Building Bazley's bound for ¹Σ⁺, ³Σ⁺ and ³Π in He₃H⁵⁺ (line, R = 2.5 bohr)

Two electrons move in the continuum around fixed nuclei: He(1), He(2), H and He(3) lie on a line in that order, with spacing R, where R = 2.5. In atomic units Ĥ = h₁ + h₂ + 1/r₁₂, with h = −∇²/2 − 2/r_He(1) − 2/r_He(2) − 1/r_H − 2/r_He(3). Energies omit the nuclear repulsion, 2·2/2.5 + 4/2.5 + 2/5 + 4/5 + 4/7.5 ≈ 4.933. The point group is C∞v, of whose rotations about the z axis only multiples of 45° are used to sort the states. In each of the sectors ¹Σ⁺ (totally symmetric), ³Σ⁺ and ³Π (transforming like x), the levels are E₀ ≤ E₁ ≤ …, with each multiplet counted once. Which configurations carry the lower bound on E₀?

Bounds are rounded outwards (lower ones down, upper ones up), and M's diagonal is rounded up with a margin. Gaps and percentages come from the printed numbers.

The states of h below −1.21 are counted by the eigenvalues above 1 of its Birman–Schwinger kernel. Expanding that in 1540 Sturmians, with a bound on the rest, shows that eigenvalue number 20 is at most 0.979, so there are only 19: 9×σ + 4×π + δ. Gaussian orbitals |i⟩ approximate those, and π + 2×σ more, marked °, allow for correlation. Bounds on their residuals prove h ≥ Σ eᵢ|i⟩⟨i| − 1.21(1 − P), where P projects on all 23. These are the main ones used below, with their radius about the centre of charge, their mean inverse distance from each kind of centre (which shows where they sit) and their e:

orbital | √⟨r²⟩ | ⟨1/r_He(1)⟩ | ⟨1/r_He(2)⟩ | ⟨1/r_H⟩ | ⟨1/r_He(3)⟩ | e
1σ | 1.59 | 0.48 | 1.90 | 0.39 | 0.20 | −3.621
2σ | 3.49 | 1.91 | 0.54 | 0.22 | 0.14 | −3.259
3σ | 3.92 | 0.14 | 0.21 | 0.43 | 1.96 | −3.086
4σ | 1.97 | 0.23 | 0.47 | 1.14 | 0.43 | −2.399
1π | 2.5 | 0.39 | 0.60 | 0.35 | 0.19 | −1.924
5σ | 2.8 | 0.63 | 0.65 | 0.37 | 0.23 | −1.822
6σ | 2.7 | 0.28 | 0.58 | 0.46 | 0.32 | −1.684
2π | 3.3 | 0.31 | 0.33 | 0.42 | 0.33 | −1.646
3π | 3.8 | 0.36 | 0.34 | 0.32 | 0.35 | −1.480
9σ | 5.0 | 0.19 | 0.21 | 0.32 | 0.51 | −1.283
4π | 4.0 | 0.27 | 0.35 | 0.32 | 0.33 | −1.242
5π° | 2.8 | 0.40 | 0.78 | 0.32 | 0.20 | −1.060
11σ° | 2.8 | 0.36 | 1.26 | 0.54 | 0.33 | −0.901

Without repulsion a configuration has its bare energy, the sum of its e. A state with an electron outside P is only known to lie above −3.621 − 1.21 = −4.831, a ceiling on every bound from these orbitals. Bazley's projection restores part of the repulsion: by Cauchy–Schwarz, 1/r₁₂ is at least the operator that is (Q r₁₂ Q)⁻¹ on a set Q of configurations and 0 elsewhere, so that replacement lowers every level. A bound is set either by an eigenvalue of the matrix inside Q or by something left outside. Q starts from the lowest configuration. Each later step adds the lowest one outside if that holds the bound down, and otherwise the one that gains most at that step. The first few give a certificate: with their bare energies D on a diagonal and a rounded matrix M ≥ Q r₁₂ Q, completing squares in D + M⁻¹ − x leaves as many negative ones as there are eigenvalues below x. That is done with the exact M⁻¹ and shown rounded, without terms under 0.0005, and rounding M and x can leave it a little below the table's row for the same configurations. The conclusions use each table's last row, and not these short certificates.

¹Σ⁺ has 11·12/2 (σ⊗σ) + 5·6/2 (π⊗π) + 1·2/2 (δ⊗δ) = 82 configurations. From above, 256 correlated Gaussians give −6.5146, which leaves 0.7274 to recover from bare (1σ)².

added to Q | its bare energy | bound set by | E₀ ≥ | recovered
(1σ)² | −3.621 − 3.621 = −7.242 | 1σ 2σ | −6.880 | 49.8%
1σ 2σ | −3.621 − 3.259 = −6.880 | 1σ 3σ | −6.707 | 73.5%
1σ 3σ | −3.621 − 3.086 = −6.707 | Q's matrix | −6.557 | 94.2%
1σ 6σ | −3.621 − 1.684 = −5.305 | Q's matrix | −6.553 | 94.7%
1σ 4σ | −3.621 − 2.399 = −6.020 | Q's matrix | −6.550 | 95.1%
1σ 11σ° | −3.621 − 0.901 = −4.522 | Q's matrix | −6.548 | 95.4%
1σ 5σ | −3.621 − 1.822 = −5.443 | Q's matrix | −6.546 | 95.7%
all 82 |  | Q's matrix | −6.536 | 97.1%

For the first four, with x = −6.554:

rows of M | rows of M⁻¹, to four decimals | diagonal of D + M⁻¹ − x
1.245  −0.428  −0.043  −0.260 | 0.8781  0.1682  0.0056  0.0810 | 0.1901
−0.428  2.237  −0.027  −0.003 | 0.1682  0.4793  0.0034  0.0158 | 0.1533
−0.043  −0.027  5.142  0.170 | 0.0056  0.0034  0.1949  −0.0113 | 0.0419
−0.260  −0.003  0.170  2.815 | 0.0810  0.0158  −0.0113  0.3634 | 1.6124

The quadratic form is about 1.612(v₄ + 0.050v₁ + 0.010v₂ − 0.007v₃)² + 0.186(v₁ + 0.900v₂ + 0.033v₃)² + 0.0416(v₃ − 0.048v₂)² + 0.0024v₂². Outside Q nothing is below (2σ)² at −6.518, so E₀ ≥ −6.554, against the table's −6.553. Ignoring everything outside Q, (1σ)² alone, with its own ⟨r₁₂⟩, would give the false −7.242 + 1/1.244 ≈ −6.438.

³Σ⁺ has 11·10/2 (σ⊗σ) + 5·4/2 (π⊗π) = 65 configurations. From above, 256 correlated Gaussians give −6.5016, which leaves 0.3784 to recover from bare 1σ 2σ.

added to Q | its bare energy | bound set by | E₀ ≥ | recovered
1σ 2σ | −3.621 − 3.259 = −6.880 | 1σ 3σ | −6.707 | 45.7%
1σ 3σ | −3.621 − 3.086 = −6.707 | Q's matrix | −6.513 | 97.0%
2σ 3σ | −3.259 − 3.086 = −6.345 | Q's matrix | −6.512 | 97.3%
1σ 4σ | −3.621 − 2.399 = −6.020 | Q's matrix | −6.511 | 97.5%
3σ 4σ | −3.086 − 2.399 = −5.485 | Q's matrix | −6.511 | 97.5%
3σ 5σ | −3.086 − 1.822 = −4.908 | Q's matrix | −6.511 | 97.5%
1σ 9σ | −3.621 − 1.283 = −4.904 | Q's matrix | −6.510 | 97.8%
all 65 |  | Q's matrix | −6.509 | 98.0%

For the first three, with x = −6.513:

rows of M | rows of M⁻¹, to four decimals | diagonal of D + M⁻¹ − x
2.62  −0.03  0.04 | 0.3817  0.0020  −0.0020 | 0.0147
−0.03  5.15  −0.59 | 0.0020  0.1960  0.0161 | 0.0020
0.04  −0.59  7.20 | −0.0020  0.0161  0.1402 | 0.3082

The quadratic form is about 0.308(v₃ − 0.006v₁ + 0.052v₂)² + 0.0147(v₁ + 0.143v₂)² + 0.0009v₂². Outside Q nothing is below 1σ 4σ at −6.020, so E₀ ≥ −6.513, against the table's −6.512. Ignoring everything outside Q, 1σ 2σ alone, with its own ⟨r₁₂⟩, would give the false −6.880 + 1/2.611 ≈ −6.497.

³Π has 11·5 (σ⊗π) + 5·1 (π⊗δ) = 60 configurations. From above, 256 correlated Gaussians give −5.0828, which leaves 0.4622 to recover from bare 1σ 1π.

added to Q | its bare energy | bound set by | E₀ ≥ | recovered
1σ 1π | −3.621 − 1.924 = −5.545 | 1σ 2π | −5.267 | 60.1%
1σ 2π | −3.621 − 1.646 = −5.267 | 2σ 1π | −5.183 | 78.3%
2σ 1π | −3.259 − 1.924 = −5.183 | Q's matrix | −5.115 | 93.0%
1σ 5π° | −3.621 − 1.060 = −4.681 | Q's matrix | −5.111 | 93.9%
1σ 4π | −3.621 − 1.242 = −4.863 | Q's matrix | −5.107 | 94.8%
1π 6σ | −1.924 − 1.684 = −3.608 | Q's matrix | −5.105 | 95.2%
2σ 2π | −3.259 − 1.646 = −4.905 | Q's matrix | −5.104 | 95.4%
all 60 |  | Q's matrix | −5.096 | 97.1%

For the first four, with x = −5.113:

rows of M | rows of M⁻¹, to four decimals | diagonal of D + M⁻¹ − x
2.32  −0.20  −0.20  −0.35 | 0.4452  0.0224  0.0290  0.0645 | 0.0132
−0.20  3.60  0.16  0.06 | 0.0224  0.2797  −0.0134  −0.0039 | 0.1257
−0.20  0.16  3.01  −0.03 | 0.0290  −0.0134  0.3350  0.0087 | 0.2650
−0.35  0.06  −0.03  2.41 | 0.0645  −0.0039  0.0087  0.4245 | 0.8565

The quadratic form is about 0.857(v₄ + 0.075v₁ − 0.005v₂ + 0.010v₃)² + 0.265(v₃ + 0.107v₁ − 0.051v₂)² + 0.125(v₂ + 0.193v₁)² + 0.0007v₁². Outside Q nothing is below 1σ 3π at −5.101, so E₀ ≥ −5.113, against the table's −5.111.

Taking out of the full Q every configuration with an orbital of one symmetry lowers the bounds by:

orbitals | ¹Σ⁺ | ³Σ⁺ | ³Π
σ | 0.706 (to bare (1σ)²) | 0.371 (to bare 1σ 2σ) | 0.449 (to bare 1σ 1π)
π | 0.004 | under 0.001 | 0.449 (to bare 1σ 1π)
δ | under 0.001 | unused | 0.001

The full bounds took 32 s. In the vector that attains each (uncertified), the slack comes from the projected repulsion and from replacing h by e. Those two parts reach from the unrounded bound up to that vector's own true energy, and so need not add up to the gap to the Gaussians' upper bound. That gap is also given relative to the ionization energy (the ion's ground energy, from a separate trial function, less this level's upper bound: −3.618 + 6.514 = 2.896 for ¹Σ⁺, −3.618 + 6.501 = 2.883 for ³Σ⁺, −3.618 + 5.082 = 1.464 for ³Π).

sector | leading weights | true − projected repulsion | ⟨h₁ + h₂⟩ − bare | gap
¹Σ⁺ | 1σ 2σ 0.545, (1σ)² 0.400, (2σ)² 0.036 | 0.4897 − 0.4673 = 0.0224 | 0.0053 | 0.0214 (0.74%)
³Σ⁺ | 1σ 3σ 0.989, 1σ 2σ 0.0064, 2σ 3σ 0.0033 | 0.1981 − 0.1973 = 0.0008 | 0.0066 | 0.0074 (0.26%)
³Π | 1σ 1π 0.867, 1σ 2π 0.058, 1σ 3π 0.040 | 0.4054 − 0.3947 = 0.0107 | 0.0069 | 0.0132 (0.90%)